A hexagon in the magnetic field B = 8

The vertices are (0, 0), (1, 0), (2, 1), (2, 2), (1, 2) and (0, 1). Bound the lowest eigenvalue λ₁ of the continuum (−i∇ − A)², with curl A = B and hard walls.

Bounds, including that on |A|, are rounded outwards (lower ones down, upper ones up). Percentages come from the printed bounds.

The flux is 8×3/2π = 3.82 quanta. Take A = B(0.2x − 0.5y + 0.3, 0.5x − 0.2y − 0.3).

corner | A/B | squared
(0, 0) | (0.3, −0.3) | 0.18
(1, 0) | (0.5, 0.2) | 0.29
(2, 1) | (0.2, 0.5) | 0.29
(2, 2) | (−0.3, 0.3) | 0.18
(1, 2) | (−0.5, −0.2) | 0.29
(0, 1) | (−0.2, −0.5) | 0.29

So |A| ≤ 0.539B, and by the triangle inequality no √λₙ moves faster than 0.539 per unit of B. If the bound so carried for level n exceeds Ritz value n − 1, Lehmann–Goerisch restores tight lower bounds below n. Each step thus spends at least one level. At B = 0, where Lehmann–Goerisch starts the chain from Liu's bound on a higher level, 7.0680 ≤ λ₁ ≤ 7.0682. Each row carries one bound to the next field, checks it against the Ritz value below it, and encloses λ₁ there.

at the old B | new B | carried bound | Ritz | λ₁
λ₂₂ ≥ 113.8 | 0.4 | (√113.8 − 0.2156)² ≥ 109.2 | λ₂₁ ≤ 107.4 | 7.075 to 7.076
λ₂₁ ≥ 106.4 | 0.55 | (√106.4 − 0.08085)² ≥ 104.7 | λ₂₀ ≤ 104.0 | 7.081 to 7.082
λ₂₀ ≥ 103.2 | 0.85 | (√103.2 − 0.1617)² ≥ 99.94 | λ₁₉ ≤ 98.90 | 7.100 to 7.101
λ₁₉ ≥ 98.20 | 1.35 | (√98.20 − 0.2695)² ≥ 92.93 | λ₁₈ ≤ 92.16 | 7.149 to 7.150
λ₁₇ ≥ 90.31 | 1.95 | (√90.31 − 0.3234)² ≥ 84.26 | λ₁₆ ≤ 83.51 | 7.237 to 7.238
λ₁₆ ≥ 83.20 | 2.2 | (√83.20 − 0.13475)² ≥ 80.75 | λ₁₅ ≤ 80.20 | 7.283 to 7.284
λ₁₅ ≥ 79.83 | 2.35 | (√79.83 − 0.08085)² ≥ 78.39 | λ₁₄ ≤ 77.79 | 7.313 to 7.314
λ₁₄ ≥ 77.46 | 2.75 | (√77.46 − 0.2156)² ≥ 73.71 | λ₁₃ ≤ 73.01 | 7.403 to 7.404
λ₁₃ ≥ 72.50 | 3.9 | (√72.50 − 0.61985)² ≥ 62.32 | λ₁₂ ≤ 61.77 | 7.737 to 7.738
λ₁₁ ≥ 61.10 | 4.55 | (√61.10 − 0.35035)² ≥ 55.74 | λ₁₀ ≤ 55.47 | 7.974 to 7.975
λ₁₀ ≥ 54.90 | 4.9 | (√54.90 − 0.18865)² ≥ 52.14 | λ₉ ≤ 51.67 | 8.116 to 8.117
λ₉ ≥ 51.57 | 5.4 | (√51.57 − 0.2695)² ≥ 47.77 | λ₈ ≤ 47.55 | 8.334 to 8.335
λ₈ ≥ 47.25 | 6.65 | (√47.25 − 0.67375)² ≥ 38.44 | λ₇ ≤ 38.20 | 8.961 to 8.963
λ₇ ≥ 38.03 | 6.75 | (√38.03 − 0.0539)² ≥ 37.36 | λ₆ ≤ 36.95 | 9.016 to 9.018
λ₆ ≥ 36.82 | 7.7 | (√36.82 − 0.51205)² ≥ 30.86 | λ₅ ≤ 30.55 | 9.572 to 9.573
λ₅ ≥ 30.51 | 8 | (√30.51 − 0.1617)² ≥ 28.74 | λ₄ ≤ 26.24 | 9.75933 to 9.75950

After 16 steps with 561 quintic functions (1.9 s), 9.75933 ≤ λ₁ ≤ 9.75950, a width of 0.0063% of the magnetic shift, which is about 9.75950 − 7.0680 = 2.6915. Also 13.13 ≤ λ₂ ≤ 13.14 and 18.64 ≤ λ₃ ≤ 18.65. The Landau bound λ₁ ≥ B reaches 82% of λ₁, and the diamagnetic bound, which is the field-free 7.0680, reaches 72%. Uncertified, the field-free state has the position covariance C ≈ [0.110, 0.048; 0.048, 0.110], so its shift B² det C/tr C ≈ 2.85 in the best linear gauge is 1.06 times the true one.